One- and two-photon Jaynes–Cummings model: bounds on ⟨σz⟩

A doublet (σz = ±1, σ₊ = σ₋† = |↑⟩⟨↓|) couples to an untruncated oscillator a. In units of a's quantum,
H = a†a + 2.5σz + 0.25(a²σ₊ + a†²σ₋) + 1.5(aσ₊ + a†σ₋).
Enclose ⟨σz⟩ in the lowest of the states that H connects to |1,↓⟩ (one quantum).

Bounds are rounded outwards (lower ones down, upper ones up), and pivots are rounded down. Widths come from the printed numbers.

a²σ₊ annihilates |1,↓⟩, and aσ₊ and a†²σ₋ alternately generate |1,↓⟩, |0,↑⟩, |2,↓⟩, |1,↑⟩, |3,↓⟩, …. In this chain d(n) = ⟨n|H|n⟩ and β(n) = ⟨n−1|H|n⟩², counting sites from 0.
|j+1,↓⟩: d(2j) = (j+1) − 2.5 = j − 1.5, β(2j) = 0.0625j(j+1).
|j,↑⟩: d(2j+1) = j + 2.5, β(2j+1) = 2.25(j+1).
Thus d = −1.5, 2.5, −0.5, 3.5, 0.5, 4.5, 1.5, 5.5, … and β = 0, 2.25, 0.125, 4.5, 0.375, 6.75, 0.75, 9, ….

The lowest state is a trial state for H + εσz, whose lowest level therefore obeys E(ε) ≤ E(0) + ε⟨σz⟩. So E(0) is needed from above, and E(±ε) from below. The state ψ = (200, −69, 37, −15, 6, −3, 1) has Σψ² = 46401 and Σdψ² = −60000 + 11902.5 − 684.5 + 787.5 + 18 + 40.5 + 1.5 = −47934.5, and the links subtract 2(13800√2.25 + 2553√0.125 + 555√4.5 + 90√0.375 + 18√6.75 + 3√0.75) ≥ 45768.8, so ⟨H⟩ ≤ (−47934.5 − 45768.8)/46401 ≤ −2.0194. Its own value of σz, (−40000 + 4761 − 1369 + 225 − 36 + 9 − 1)/46401 ≈ −0.785, is no bound.

For ε = 0.05, d(2j) = j − 1.55 and d(2j+1) = j + 2.55. For any weight q > 0, a link can lower the energy by at most qψ(n)² + (β/q)ψ(n−1)², by a completed square. So H ≥ diag R, with R(n) = d(n) − q(n) − β(n+1)/q(n+1) and q(0) = 0. The weights q(2j) = 0.25(j+1) and q(2j+1) = 0.625(j+1) give, for n ≥ 1,
R(2j) = j − 1.55 − 0.25(j+1) − 3.6 = 0.75j − 5.4,
R(2j+1) = j + 2.55 − 0.625(j+1) − 0.25(j+1) = 0.125j + 1.675.
Beyond site 8, R(n) ≥ R(10) = −1.65 ≥ x = −2.059, so there the pivots of H − x, eliminated inwards by p(n) = d(n) − x − β(n+1)/p(n+1), are at least q(n). From q(9) = 3.125, rounding down:
p(8): 4.509 − 11.25/3.125 → 0.909
p(7): 7.609 − 1.25/0.909 → 6.2338
p(6): 3.509 − 9/6.2338 → 2.0652
p(5): 6.609 − 0.75/2.0652 → 6.2458
p(4): 2.509 − 6.75/6.2458 → 1.4282
p(3): 5.609 − 0.375/1.4282 → 5.3464
p(2): 1.509 − 4.5/5.3464 → 0.6673
p(1): 4.609 − 0.125/0.6673 → 4.4216
p(0): 0.509 − 2.25/4.4216 → 0.0001
All are positive, so E(0.05) ≥ −2.059.

For ε = −0.05, d(2j) = j − 1.45 and d(2j+1) = j + 2.45. The same q gives R(2j) = 0.75j − 5.3 and R(2j+1) = 0.125j + 1.575. Beyond site 8, R(n) ≥ R(10) = −1.55 ≥ x = −1.9807, and from q(9) = 3.125:
p(8): 4.5307 − 11.25/3.125 → 0.9307
p(7): 7.4307 − 1.25/0.9307 → 6.0876
p(6): 3.5307 − 9/6.0876 → 2.0522
p(5): 6.4307 − 0.75/2.0522 → 6.0652
p(4): 2.5307 − 6.75/6.0652 → 1.4177
p(3): 5.4307 − 0.375/1.4177 → 5.1661
p(2): 1.5307 − 4.5/5.1661 → 0.6596
p(1): 4.4307 − 0.125/0.6596 → 4.2411
p(0): 0.5307 − 2.25/4.2411 → 0.0001
So E(−0.05) ≥ −1.9807.

Hence ⟨σz⟩ ≥ (−2.059 + 2.0194)/0.05 = −0.792 and ⟨σz⟩ ≤ (−2.0194 + 1.9807)/0.05 = −0.774. With more digits in the energies:
last site kept | ε | lower | upper | width/range of σz
4 | ±0.1 | −12.6 | 10.6 | 12
4 | ±0.01 | −117 | 115 | 116
4 | ±0.001 | −1158 | 1156 | 1157
8 | ±0.1 | −0.792 | −0.775 | 0.0085
8 | ±0.01 | −0.7849 | −0.7820 | 0.0015
8 | ±0.001 | −0.789 | −0.777 | 0.0060
12 | ±0.1 | −0.792 | −0.775 | 0.0085
12 | ±0.01 | −0.7843 | −0.7826 | 8.5e-4
12 | ±0.001 | −0.78355 | −0.78338 | 8.5e-5

The curvature −E″(0) ≈ 0.16 adds about 0.16|ε| to the width at small ε, while errors in the energies are divided by |ε|. From the row with last site 12 and ε = ±0.001, −0.78355 ≤ ⟨σz⟩ ≤ −0.78338.